Testing eleven moments of three boson modes

The a are boson annihilation operators. Does any state have these means?
  (a) ⟨a₁†a₁⟩ = 0.24, ⟨a₂†a₁⟩ = −0.12, ⟨a₂†a₂⟩ = 0.6, ⟨a₃†a₁⟩ = −0.08, ⟨a₃†a₃⟩ = 0.4, ⟨a₁†²a₁²⟩ = 0, ⟨a₁†a₃†a₁²⟩ = 0, ⟨a₂†a₃†a₁²⟩ = 0, ⟨a₁†a₃†a₁a₃⟩ = 0.16, ⟨a₂†a₃†a₁a₃⟩ = −0.08, ⟨a₂†a₃†a₂a₃⟩ = 0.04
  (b) ⟨a₁†a₁⟩ = 0.3, ⟨a₂†a₁⟩ = −0.7, ⟨a₂†a₂⟩ = 2, ⟨a₃†a₁⟩ = −1.1, ⟨a₃†a₃⟩ = 0.2, ⟨a₁†²a₁²⟩ = 0.8, ⟨a₁†a₃†a₁²⟩ = −0.4, ⟨a₂†a₃†a₁²⟩ = −0.4, ⟨a₁†a₃†a₁a₃⟩ = 0.2, ⟨a₂†a₃†a₁a₃⟩ = 0.3, ⟨a₂†a₃†a₂a₃⟩ = 0.7
  (c) ⟨a₁†a₁⟩ = 0.3, ⟨a₂†a₁⟩ = 0.9, ⟨a₂†a₂⟩ = 2.5, ⟨a₃†a₁⟩ = 0.8, ⟨a₃†a₃⟩ = 0, ⟨a₁†²a₁²⟩ = 0.6, ⟨a₁†a₃†a₁²⟩ = 0.6, ⟨a₂†a₃†a₁²⟩ = 0.5, ⟨a₁†a₃†a₁a₃⟩ = 0, ⟨a₂†a₃†a₁a₃⟩ = −0.1, ⟨a₂†a₃†a₂a₃⟩ = 0.6
  (d) ⟨a₁†a₁⟩ = 0.4, ⟨a₂†a₁⟩ = 0, ⟨a₂†a₂⟩ = 0.4, ⟨a₃†a₁⟩ = 0.24, ⟨a₃†a₃⟩ = 0.56, ⟨a₁†²a₁²⟩ = 0.16, ⟨a₁†a₃†a₁²⟩ = 0.08, ⟨a₂†a₃†a₁²⟩ = −0.16, ⟨a₁†a₃†a₁a₃⟩ = 0.04, ⟨a₂†a₃†a₁a₃⟩ = −0.08, ⟨a₂†a₃†a₂a₃⟩ = 0.16

(a) For A = x₁·a₁†² + x₂·a₁†a₃† + x₃·a₂†a₃† with real x, every state has ⟨A†A⟩ = xᵀMx ≥ 0. Here Mᵢⱼ is the real part of ⟨Oᵢ†Oⱼ⟩, for the operators O in A. The given means are real, so the adjoint of each operator has the same mean:
  M₁₁ = 2 + 4⟨a₁†a₁⟩ + ⟨a₁†²a₁²⟩; M₁₂ = 2⟨a₃†a₁⟩ + ⟨a₁†a₃†a₁²⟩; M₁₃ = ⟨a₂†a₃†a₁²⟩
  M₂₂ = 1 + ⟨a₁†a₁⟩ + ⟨a₃†a₃⟩ + ⟨a₁†a₃†a₁a₃⟩; M₂₃ = ⟨a₂†a₁⟩ + ⟨a₂†a₃†a₁a₃⟩
  M₃₃ = 1 + ⟨a₂†a₂⟩ + ⟨a₃†a₃⟩ + ⟨a₂†a₃†a₂a₃⟩
With the given numbers, M = [[2.96, −0.16, 0], [−0.16, 1.8, −0.2], [0, −0.2, 2.04]]. No principal 2 × 2 minor is negative. Completing squares,
  25xᵀMx = (2/37)(37x₁ − 2x₂)² + (1/51)(−5x₂ + 51x₃)² + (83582/1887)x₂².

No square has a negative coefficient, which proves nothing by itself. But the means are those of (2 − a₁† + 3a₂† − a₃† + a₁†a₂† − 2a₁†a₃† + a₂†a₃† + a₂†² + a₃†²)|0⟩, of squared norm 25.

(b) With the given numbers, M = [[4, −2.6, −0.4], [−2.6, 1.7, −0.4], [−0.4, −0.4, 3.9]]. Completing squares,
  10xᵀMx = (1/17)(−26x₁ + 17x₂ − 4x₃)² + (4/17)(x₁ − 43x₃)² − 397x₃².

The squared forms are independent, so a negative coefficient makes xᵀMx negative for some x, and no state has these means. For example, A = 4a₁†a₃† + 3a₁†² + a₂†a₃† demands 35 + 8⟨a₂†a₁⟩ + 48⟨a₃†a₁⟩ + 52⟨a₁†a₁⟩ + ⟨a₂†a₂⟩ + 17⟨a₃†a₃⟩ + 8⟨a₂†a₃†a₁a₃⟩ + 6⟨a₂†a₃†a₁²⟩ + 16⟨a₁†a₃†a₁a₃⟩ + 24⟨a₁†a₃†a₁²⟩ + 9⟨a₁†²a₁²⟩ + ⟨a₂†a₃†a₂a₃⟩ ≥ 0, but 35 + 8·(−0.7) + 48·(−1.1) + 52·0.3 + 2 + 17·0.2 + 8·0.3 + 6·(−0.4) + 16·0.2 + 24·(−0.4) + 9·0.8 + 0.7 = −0.9.

(c) With the given numbers, M = [[3.8, 2.2, 0.5], [2.2, 1.3, 0.8], [0.5, 0.8, 4.1]]. Completing squares,
  10xᵀMx = (1/13)(22x₁ + 13x₂ + 8x₃)² + (1/130)(10x₁ − 111x₃)² − (587/10)x₃².

No state has these means: A = −5a₁†a₃† + 3a₁†² + a₂†a₃† demands 44 − 10⟨a₂†a₁⟩ − 60⟨a₃†a₁⟩ + 61⟨a₁†a₁⟩ + ⟨a₂†a₂⟩ + 26⟨a₃†a₃⟩ − 10⟨a₂†a₃†a₁a₃⟩ + 6⟨a₂†a₃†a₁²⟩ + 25⟨a₁†a₃†a₁a₃⟩ − 30⟨a₁†a₃†a₁²⟩ + 9⟨a₁†²a₁²⟩ + ⟨a₂†a₃†a₂a₃⟩ ≥ 0, but 44 − 10·0.9 − 60·0.8 + 61·0.3 + 2.5 − 10·(−0.1) + 6·0.5 − 30·0.6 + 9·0.6 + 0.6 = −0.2.

(d) With the given numbers, M = [[3.76, 0.56, −0.16], [0.56, 2, −0.08], [−0.16, −0.08, 2.12]]. Completing squares,
  25xᵀMx = (2/25)(7x₁ + 25x₂ − x₃)² + (1/14075)(1126x₁ − 43x₃)² + (29720/563)x₃².

The means pass, and are those of (1 + 2a₁† + a₂† + 3a₃† + a₁†a₂† + a₁†a₃† + a₁†² − 2a₂†a₃† − a₂†²)|0⟩, of squared norm 25.